Cutting a C₁₄H₁₄ non-Kekulé diradical with one hexagon into fragments: lower bounds in the extended Hubbard model

The molecule is C₁₄H₁₄, with the SMILES [CH2]C(=C)c1c(C=C)ccc(C=C)c1[CH2]. Its 14 carbons, numbered in that order, have one π orbital each, and the 14 bonds are 1–2–3, 4–5–6–7, 8–9–10–11–12, 13–14, 2–4, 4–13, 5–8 and 10–13. The Hamiltonian is H = −t Σ hᵢⱼ + U Σ nᵢ↑nᵢ↓ + V Σ (nᵢ − 1)(nⱼ − 1), where hᵢⱼ = Σσ (c†ᵢσ cⱼσ + h.c.) hops along a bond. Here t = 1, U = 8 and V = 1.5 on the bonds, so energies are in units of t.

We bound E₀, the lowest energy of this finite lattice model with 14 π electrons, using interacting pieces of at most six atoms.

Bounds are rounded outwards (lower ones down, upper ones up, after a tiny safety margin that can shift even round values). Gaps and percentages come from the printed numbers.

From above, the best determinant found, with Sᶻ = 1, gives −4.147 and a matrix-product state of bond dimension 200 gives E₀ ≤ −5.290, with a hopping energy of −9.74. For a lower bound, put xᵢ = nᵢ − 1 and qᵢ = xᵢ²/2. Since Σxᵢ = 0, the on-site terms equal 8Σqᵢ. If H is cut into pieces, E₀ is at least the sum of their lowest eigenvalues, each taken over all electron numbers N and spins S (Anderson's bound).

Start with the bonds. Each term is shared equally among those of the 14 pieces that contain it. Like pieces share a row.

piece | how many | N, S | energy ≥
−h₁₂ + 8q₁ + (8/3)q₂ + (3/2)x₁x₂ | 3 | 2, 0 | −0.8535
−h₂₄ + (8/3)(q₂ + q₄) + (3/2)x₂x₄ | 4 | 2, 0 | −1.5001
−h₅₆ + (8/3)q₅ + 4q₆ + (3/2)x₅x₆ | 4 | 2, 0 | −1.2834
−h₆₇ + 4q₆ + 8q₇ + (3/2)x₆x₇ | 2 | 2, 0 | −0.7604
−h₈₉ + 4(q₈ + q₉) + (3/2)x₈x₉ | 1 | 2, 0 | −1.1085

So E₀ ≥ −3×0.8535 − 4×1.5001 − 4×1.2834 − 2×0.7604 − 1.1085 = −16.3238. The pieces' ground states disagree: ⟨q₂⟩ is 0.077 in {1, 2} but 0.180 in {2, 4} (the symmetry-averaged trial state has 0.066). Moving a little of a term to the piece where it contributes the higher energy raises the sum.

The next table tunes the shares, then adds a free-electron piece that spans the whole graph (its minimum is −Σ|one-electron levels|), and then lets overlapping pieces trade terms Sᵢ·Sⱼ, xᵢxⱼ and longer hops that cancel in the sum. A piece that lies inside a larger one is dropped. A linking piece is a bond that those rings miss, with its neighbours if that makes at most six.

pieces | how many | atoms in each | equal | tuned | free piece | trades | gap/hopping energy | seconds
bonds | 14 | 2 | −16.324 | −15.519 | −12.617 | −12.617 | 75% | 2.1
stars (an atom and its neighbours) | 9 | 3–4 | −8.163 | −6.185 | −6.185 | −6.165 | 9.0% | 4.9
connected triples | 19 | 3 | −9.720 | −7.824 | −7.824 | −7.776 | 26% | 8.7
hexagons with linking pieces | 5 | 4–6 | −7.246 | −5.817 | −5.817 | −5.723 | 4.4% | 24
connected sets of four | 30 | 4 | −9.557 | −6.107 | −6.107 | −6.025 | 7.5% | 46
bonds with all their neighbours | 9 | 4–6 | −8.164 | −5.824 | −5.824 | −5.729 | 4.5% | 46

For the hexagons with linking pieces, the three steps remove 73%, 0% and 5% of the equal shares' gap.

Here is a whole certificate on the hexagons with linking pieces, with the shares from the column “tuned” rounded. A piece's slack is its mean in the trial state less its bound.

piece | copies | N, S | energy ≥ | slack
−(h₁₂ + h₂₃ + h₂₄) − 0.4(h₄₅ + h₄,₁₃) + 8(q₁ + q₂ + q₃) + 7.75q₄ + 0.1q₅ + 0.15q₁₃ + 1.5(x₁x₂ + x₂x₃ + x₂x₄) + 1.1x₄x₅ + 1.2x₄x₁₃ | 1 | 5, 1/2 or 7, 1/2 | −1.462 | 0.128
−0.4h₄₅ − (h₅₆ + h₆₇) − 0.35h₅₈ + 0.05q₄ + 6.95q₅ + 8(q₆ + q₇) + 0.55q₈ + x₄x₅ + 1.5(x₅x₆ + x₆x₇) + 1.4x₅x₈ | 1 | 5, 1/2 | −1.176 | 0.093
−0.2h₄₅ − 0.65(h₅₈ + h₉,₁₀) − h₈₉ − 0.05h₁₀,₁₃ + 0.05q₄ + 0.95q₅ + 7.45q₈ + 7.4q₉ + 0.8q₁₀ − 0.6x₄x₅ + 0.1(x₅x₈ + x₉x₁₀) + 1.5x₈x₉ + 0.05x₁₀x₁₃ | 1 | 6, 0 | −1.139 | 0.126
−0.6(h₄,₁₃ + h₁₀,₁₃) − h₁₃,₁₄ + 0.15q₄ − 0.05q₁₀ + 7.85q₁₃ + 8q₁₄ + 0.3x₄x₁₃ + 0.45x₁₀x₁₃ + 1.5x₁₃x₁₄ | 1 | 4, 1 | −0.944 | 0.107
−0.35(h₉,₁₀ + h₁₀,₁₃) − (h₁₀,₁₁ + h₁₁,₁₂) + 0.6q₉ + 7.25q₁₀ + 8(q₁₁ + q₁₂) + 1.4x₉x₁₀ + 1.5(x₁₀x₁₁ + x₁₁x₁₂) + x₁₀x₁₃ | 1 | 4, 0 or 6, 0 | −1.121 | 0.098

So E₀ ≥ −1.462 − 1.176 − 1.139 − 0.944 − 1.121 = −5.842. The slacks add up to 0.552, which is this certificate's gap, and 23% of that lies in the piece on {1, 2, 3, 4, 5, 13}. The best entry in the table of all the cuts gives −5.723 ≤ E₀ ≤ −5.290.